Shooting with a truncated series for a Coulomb-plus-quartic potential in three dimensions

(a) A particle in three dimensions has H = −∇² + V with V = r⁴/4 − 6/r (ħ²/2m = 1). E₀ is its lowest energy with angular momentum ℓ = 1. Enclose E₀ with a few terms of a Taylor series.
(b) As in (a), with V = r⁴/4 − 10/r.
(c) As in (a), with V = r⁴/4 − 16/r.

Bounds are rounded outwards (lower ones down, upper ones up). Gaps and percentages come from the rounded numbers as printed.

(a) Writing ψ = rYf(r), with Y a spherical harmonic, makes f a radial function in 5 dimensions, with ∇²f = f″ + 4f′/r and weight r⁴.

Solve (H − E)Pφ = 0 by a series P = Σcₙrⁿ with c₀ = 1, and cut it off, leaving (H − E)Pφ = Rφ. If P > 0 and R ≥ 0, Barta's inequality gives E₀ ≥ E. If R ≤ 0 up to a first zero of P, then Pφ cut off there is a trial state, and E₀ ≤ E.

With E = −3/2 and φ = e^(−3r), n(n + 3)cₙ = 6ncₙ₋₁ − (15/2)cₙ₋₂ + (1/4)cₙ₋₆. So c₁ = 6/4 = 3/2, c₂ = (18 − 15/2)/10 = 21/20 and c₃ = (189/10 − 45/4)/18 = 17/40. Stopping there,
  P = 17r³/40 + 21r²/20 + 3r/2 + 1 > 0
  R = 17r⁷/160 + 21r⁶/80 + 3r⁵/8 + r⁴/4 − 51r³/16 + 93r²/40 = r²(r − 1)²(17r³/160 + 19r²/40 + 39r/32 + 177/80) + 3r³/160 + 9r²/80 ≥ 0
so E₀ ≥ −3/2 = −1.5.

With E = −1/3 and φ = e^(−2r), n(n + 3)cₙ = (4n − 2)cₙ₋₁ − (11/3)cₙ₋₂ + (1/4)cₙ₋₆. So c₁ = 2/4 = 1/2, c₂ = (3 − 11/3)/10 = −1/15 and c₃ = (−2/3 − 11/6)/18 = −5/36. Stopping there,
  P(3) = 1 + 3/2 − 3/5 − 15/4 < 0
  −R = 5r⁷/144 + r⁶/60 − r⁵/8 − r⁴/4 − 55r³/108 + 17r²/10 = r³(r − 2)²(5r²/144 + 7r/45 + 43/120) + (101/180)r²(r − 1049/606)² + 2443r²/130896 ≥ 0 up to r = 3
so E₀ ≤ −1/3 < −0.33.

So −1.50 ≤ E₀ ≤ −0.33, a gap of 25% of the kinetic energy (4.62). Numerically (uncertified) E₀ ≈ −0.994. On the same scale the lower bound misses it by 11%, and the upper by 14%.

(b) With E = −31/5 and φ = e^(−3r), n(n + 3)cₙ = (6n − 4)cₙ₋₁ − (14/5)cₙ₋₂ + (1/4)cₙ₋₆. So c₁ = 2/4 = 1/2 and c₂ = (4 − 14/5)/10 = 3/25. Stopping there,
  P = 3r²/25 + r/2 + 1 > 0
  R = 3r⁶/100 + r⁵/8 + r⁴/4 − 42r²/125 + 7r/25 = (3/100)r⁴(r + 25/12)² + r(r − 1)²(23r/192 + 23/96) + 187r²/8000 + 97r/2400 ≥ 0
so E₀ ≥ −31/5 = −6.2.

With E = −28/5 and φ = e^(−2r), n(n + 3)cₙ = (4n − 6)cₙ₋₁ + (8/5)cₙ₋₂ + (1/4)cₙ₋₆. So c₁ = (−2)/4 = −1/2, c₂ = (−1 + 8/5)/10 = 3/50 and c₃ = (9/25 − 4/5)/18 = −11/450. Stopping there,
  P(3) = 1 − 3/2 + 27/50 − 33/50 < 0
  −R = 11r⁷/1800 − 3r⁶/200 + r⁵/8 − r⁴/4 + 44r³/1125 + 167r²/1125 = (11/1800)r⁵(r − 27/22)² + r²(r − 4/3)²(1019r/8800 + 97/1650) + r²(1631/37125 − 247r/24750) ≥ 0 up to r = 3
so E₀ ≤ −28/5 = −5.6.

With E = −17/3 and φ = e^(−5r/2), n(n + 3)cₙ = (5n − 5)cₙ₋₁ − (7/12)cₙ₋₂ + (1/4)cₙ₋₆. So c₁ = 0/4 = 0, c₂ = (−7/12)/10 = −7/120, c₃ = (−7/12)/18 = −7/216 and c₄ = (−35/72 + 49/1440)/28 = −31/1920. Stopping there,
  P(3) = 1 − 21/40 − 7/8 − 837/640 < 0
  −R = 31r⁸/7680 + 7r⁷/864 + 7r⁶/480 − 5977r⁴/23040 + 197r³/648 = r⁴(r − 3/2)²(31r²/7680 + 1397r/69120 + 1219/18432) + (783/5120)r³(r − 4/3)² + r³(833/25920 − 151r/368640) ≥ 0 up to r = 3
so E₀ ≤ −17/3 < −5.66.

So −6.20 ≤ E₀ ≤ −5.66, a gap of 7.2% of the kinetic energy (7.54). Numerically (uncertified) E₀ ≈ −5.804. On the same scale the lower bound misses it by 5.3%, and the upper bounds −5.60 and −5.66 by 2.7% and 1.9%.

(c) With E = −16 and φ = e^(−4r), n(n + 3)cₙ = (8n − 8)cₙ₋₁ + (1/4)cₙ₋₆. So c₁ = 0/4 = 0 and c₂ = 0/10 = 0. Stopping there,
  P = 1 > 0
  R = r⁴/4 ≥ 0
so E₀ ≥ −16.

With E = −63/4 and φ = e^(−7r/2), n(n + 3)cₙ = (7n − 9)cₙ₋₁ + (7/2)cₙ₋₂ + (1/4)cₙ₋₆. So c₁ = (−2)/4 = −1/2, c₂ = (−5/2 + 7/2)/10 = 1/10 and c₃ = (6/5 − 7/4)/18 = −11/360. Stopping there,
  P(3) = 1 − 3/2 + 9/10 − 33/40 < 0
  −R = 11r⁷/1440 − r⁶/40 + r⁵/8 − r⁴/4 + 77r³/720 + 83r²/360 = (11/1440)r⁵(r − 18/11)² + (23/220)r³(r − 55/46)² + r²(83/360 − 44r/1035) ≥ 0 up to r = 3
so E₀ ≤ −63/4 = −15.75.

So −16.000 ≤ E₀ ≤ −15.750, a gap of 1.5% of the kinetic energy (16.4). Numerically (uncertified) E₀ ≈ −15.9032. On the same scale the lower bound misses it by 0.59%, and the upper by 0.93%.